Lowest subband of a pair of parallel wires with 100 meV barriers

In this cross-section the outer rectangles reach to infinity. The inner columns are 4, 5 and 6 nm wide, and the inner row is 8 nm high.

  1    2    3    4    5
  6   [7]   8   [9]  10
 11   12   13   14   15

Brackets mark the well material, with V = 0 and effective mass m = 0.06. Elsewhere V = 100 meV and m = 0.067. Bound the lowest level E of −∇·c∇ + V in the plane, where c = (38.1/m) meV·nm². Where is the coarse lower bound's slack?

Bounds are rounded outwards (lower ones down, upper ones up). Gaps come from the printed bounds.

In meV and nm, c = 635.0 in the well and 568.7 outside. Motion along any one column or row costs at least that line's one-dimensional lowest level ε.

line | well widths | ε ≥
column 1, 6, 11 | no well | 100
column 2, 7, 12 | 8 nm | 33.8
column 3, 8, 13 | no well | 100
column 4, 9, 14 | 8 nm | 33.8
column 5, 10, 15 | no well | 100
row 1, 2, 3, 4, 5 | no well | 100
row 6, 7, 8, 9, 10 | 4 nm and 6 nm | 43.7
row 11, 12, 13, 14, 15 | no well | 100

With ε as the potential along the other axis, and the smaller c throughout, the adiabatic bound is E ≥ 66.8 by columns and 68.7 by rows. Hard walls around a 6×8 nm rectangle give E ≤ 635.0×25π²/576 ≤ 272.1, too high to show binding.

Hersch's method gives each shared border its own number p, and adds p∫ψ² over that border to the energy on one side and −p∫ψ² on the other, which changes nothing in total. Each rectangle then separates into intervals with these Robin coefficients at their ends (c∂ψ/∂n + pψ = 0), and E is at least the lowest rectangle's level. The table gives each interval's two coefficients and its ground state, with rounded constants and coordinates measured within the rectangle, and adds up the exact levels, each rounded down.

rectangle | x ends: ground state | y ends: ground state | level ≥
1 | (open, −90): exp(0.158x) | (−91, open): exp(−0.160y) | 100 − 14.3 − 14.6 = 71.1
2 | (90, −36): cos(0.110x − 0.96) | (−142, open): exp(−0.250y) | 100 + 6.9 − 35.5 = 71.4
3 | (36, −57): cosh(0.121x + 0.58) | (−108, open): exp(−0.190y) | 100 − 8.4 − 20.6 = 71.0
4 | (57, 86): cos(0.192x − 0.48) | (−168, open): exp(−0.295y) | 100 + 20.8 − 49.7 = 71.1
5 | (−86, open): exp(−0.151x) | (−94, open): exp(−0.165y) | 100 − 13.1 − 15.6 = 71.3
6 | (open, −164): exp(0.288x) | (91, 91): cos(0.181y − 0.72) | 100 − 47.3 + 18.6 = 71.3
7 | (164, 48): cos(0.264x − 0.78) | (142, 142): cos(0.206y − 0.83) | 44.1 + 27.0 = 71.1
8 | (−48, −140): cosh(0.296x − 0.29) | (108, 108): cos(0.194y − 0.78) | 100 − 50.0 + 21.3 = 71.3
9 | (140, 165): cos(0.253x − 0.72) | (168, 168): cos(0.220y − 0.88) | 40.5 + 30.6 = 71.1
10 | (−165, open): exp(−0.290x) | (94, 94): cos(0.183y − 0.73) | 100 − 47.9 + 19.1 = 71.2
11 | (open, −90): exp(0.158x) | (open, −91): exp(0.160y) | 100 − 14.3 − 14.6 = 71.1
12 | (90, −36): cos(0.110x − 0.96) | (open, −142): exp(0.250y) | 100 + 6.9 − 35.5 = 71.4
13 | (36, −57): cosh(0.121x + 0.58) | (open, −108): exp(0.190y) | 100 − 8.4 − 20.6 = 71.0
14 | (57, 86): cos(0.192x − 0.48) | (open, −168): exp(0.295y) | 100 + 20.8 − 49.7 = 71.1
15 | (−86, open): exp(−0.151x) | (open, −94): exp(0.165y) | 100 − 13.1 − 15.6 = 71.3

Hence E ≥ 71.0, set by rectangles 3 and 13. Subdividing tightens this. Each row below uses the optimal p on its grid for the lower bound, and Rayleigh–Ritz with piecewise biquadratic functions for the upper one. Those end in exponential tails.

parts per inner side | per open side | numbers p | lower | upper | gap/upper | time
1 | 1 | 22 | 71.23 | 72.37 | 1.6% | 8 ms
2 | 2 | 104 | 71.45 | 71.74 | 0.40% | 20 ms
4 | 4 | 448 | 71.540 | 71.586 | 0.064% | 40 ms
8 | 8 | 1856 | 71.563 | 71.574 | 0.015% | 0.2 s
16 | 17 | 8068 | 71.5702 | 71.5727 | 0.0035% | 1.0 s

Against 71.5727, the adiabatic 68.7 is 4.0% too low, Hersch's 71.0 is 0.80% too low, and the hard-wall value is 3.80 times as high.

With undivided rectangles, the best p makes all 15 levels equal, and their Lagrange multipliers act as probabilities. On the best trial state the 15 inequalities have a total slack of 71.5727 − 71.23 ≈ 0.34. The shares, uncertified, are:

rectangle | multiplier | trial probability | slack
9 | 47.9% | 47.9% | 3.2%
8 | 12.7% | 13.2% | 4.8%
10 | 8.1% | 8.3% | 9.8%
7 | 6.8% | 6.9% | 1.1%
4, 14 (each) | 5.3% | 5.5% | 9.0%
3, 13 (each) | 2.6% | 2.4% | 8.5%
6 | 1.7% | 1.8% | 1.9%
5, 15 (each) | 2.0% | 1.6% | 17.2%
2, 12 (each) | 1.0% | 1.0% | 1.8%
1, 11 (each) | 0.5% | 0.4% | 3.1%
sum as rounded | 100.0% | 99.9% | 100.0%